Is there a gap in a chain of 4 species with biased exchange?

Each site of an infinite chain has the states |0⟩, |1⟩, |2⟩, |3⟩, and H = Σhᵢ, where hᵢ acts on 2 consecutive sites as 2P₁ + 2P₂ + 2P₃ + P₄ + P₅ + P₆ + (1/4)P₇, with orthogonal projectors on
P₁: 2|01⟩ − 3|10⟩
P₂: |02⟩ − 3|20⟩
P₃: 2|03⟩ − 3|30⟩
P₄: |12⟩ − 4|21⟩
P₅: |13⟩ − 2|31⟩
P₆: 2|23⟩ − 3|32⟩
P₇: the span of |11⟩, |22⟩
Bound Δ, the infimum of the positive spectrum over all finite defects and domain walls between zero-energy states.

All bounds are rounded outwards (lower ones down, upper ones up). The percentage width comes from the printed bounds, as does the percentage after “at least”, which is rounded down.

The moves conserve the counts N(1), N(2) and N(3). Up to period 3, the repeating patterns on which no term acts are 0 and 3.

Upper bounds. H maps a finite defect in such patterns only to other shapes and positions of it, and any positive level among these is at least Δ (z is the Bloch phase per step, tried at ±1). A search of hundreds of defects for low levels gave these examples:
- …000 2 000… only hops, in steps of 1. On it 5H = 10 − 3z − 3z⁻¹. At z = 1 this is 4/5.
- …000 1 000… only hops, in steps of 1. On it 13H = 26 − 12z − 12z⁻¹. At z = 1 this is 2/13.
- …333 2 333… only hops, in steps of 1. On it 13H = 13 − 6z − 6z⁻¹. At z = 1 this is 1/13.

On 3 sites, h₁+h₂ splits the strings on which it acts into connected classes. Those with the lowest nonzero levels are:
011 101 110: [[45,−48,0], [−48,104,−48], [0,−48,85]]/52, characteristic polynomial 2704x³ − 12168x² + 12737x − 1890, eigenvalues 0.177, 1.31, 3.01
022 202 220: [[9,−12,0], [−12,40,−12], [0,−12,41]]/20, characteristic polynomial 400x³ − 1800x² + 2081x − 378, eigenvalues 0.222, 1.57, 2.71
111 (and 1 more with this spectrum): 1/2
112 121 211 (and 1 more with this spectrum): [[21,−16,0], [−16,68,−16], [0,−16,81]]/68, characteristic polynomial 4624x³ − 11560x² + 8125x − 1317, eigenvalues 0.231, 0.902, 1.37
113 131 311: [[9,−8,0], [−8,20,−8], [0,−8,21]]/20, characteristic polynomial 400x³ − 1000x² + 661x − 93, eigenvalues 0.192, 0.804, 1.50
133 313 331: [[1,−2,0], [−2,5,−2], [0,−2,4]]/5, eigenvalues 0, 3/5, 7/5
223 232 322: [[29,−24,0], [−24,52,−24], [0,−24,49]]/52, characteristic polynomial 2704x³ − 6760x² + 4325x − 557, eigenvalues 0.172, 0.770, 1.56
233 323 332: [[4,−6,0], [−6,13,−6], [0,−6,9]]/13, eigenvalues 0, 7/13, 19/13

A short certificate, checked exactly, is M = {h₁,h₂} + ΣᵢΣ_P aᵢ(P) g(P) Pᵢ ≥ 0, where h = Σg(P) P:
projector | g | a₁, a₂ | g − Σa
P₁ | 2 | 1.3, 0.66 | 0.04
P₂ | 2 | 1.2, 0.76 | 0.04
P₃ | 2 | 1, 0.96 | 0.04
P₄ | 1 | 0.5, 0.46 | 0.04
P₅ | 1 | 0.4, 0.56 | 0.04
P₆ | 1 | 0.35, 0.61 | 0.04
P₇ | 1/4 | 0.1, 0.11 | 0.04
The anticommutators have total weight 1 at distance 1, as in H², and farther terms commute and have products ≥ 0. So the translates of M add up to at most H² − 0.04H, and Δ ≥ 0.04.

Lower bounds. Let εₘ be the least nonzero level of m consecutive terms with open ends. Terms more than 1 apart commute, so their products are ≥ 0, and ‖h‖ ≤ 2. Squaring the block and adding its translates, as Knabe did, then gives Δ ≥ (mεₘ − 2)/(m − 1), which no length below makes positive. More flexibly, a semidefinite program makes Σᵢⱼhᵢhⱼ/(m − |i − j|) − γΣhᵢ/m + Y⊗1 − 1⊗Y ≥ 0 on the block, where Y acts on the excited states of m − 1 terms, within each class of strings that they connect. Over all translates Y cancels and only distant products are missing, so H² ≥ γH and Δ ≥ γ.
m | largest matrix | εₘ ≥ | in the class of | unknowns in Y | γ | seconds
2 | 6 | 0.1717 | 223 | 8 | 0.0749 | 0.05
3 | 24 | 0.1372 | 2233 | 116 | 0.07640 | 0.1
4 | 60 | 0.1189 | 22333 | 1358 | 0.07654 | 1
5 | 180 | 0.1081 | 223333 | – | not run | 0.2

What mattered at m = 4. Each version of that inequality is limited by a worst block state (uncertified), whose products at distance 0, 1, … add up to about the best γ, in units of its energy. With Y = 0 it has 8, 23, 31, 38% of its energy on successive terms, whereas Y forces equal shares.
version | % of its energy in the leading parts of h | products by distance | γ
Y = 0 | P₇: 62, P₁: 38 | 0.914, −0.944, 0.001, 0.0001 | none
no products beyond distance 1 | P₆: 80, P₇: 20, the rest: <1 | 0.8578, −0.7815 | 0.07630
full | P₆: 84, P₇: 16, the rest: <1 | 0.8875, −0.8111, 0.0001, ≈0 | 0.07654

So 0.07654 ≤ Δ ≤ 1/13, a width of 0.50% of the upper bound. The level ε₅ exceeds Δ by at least 40%.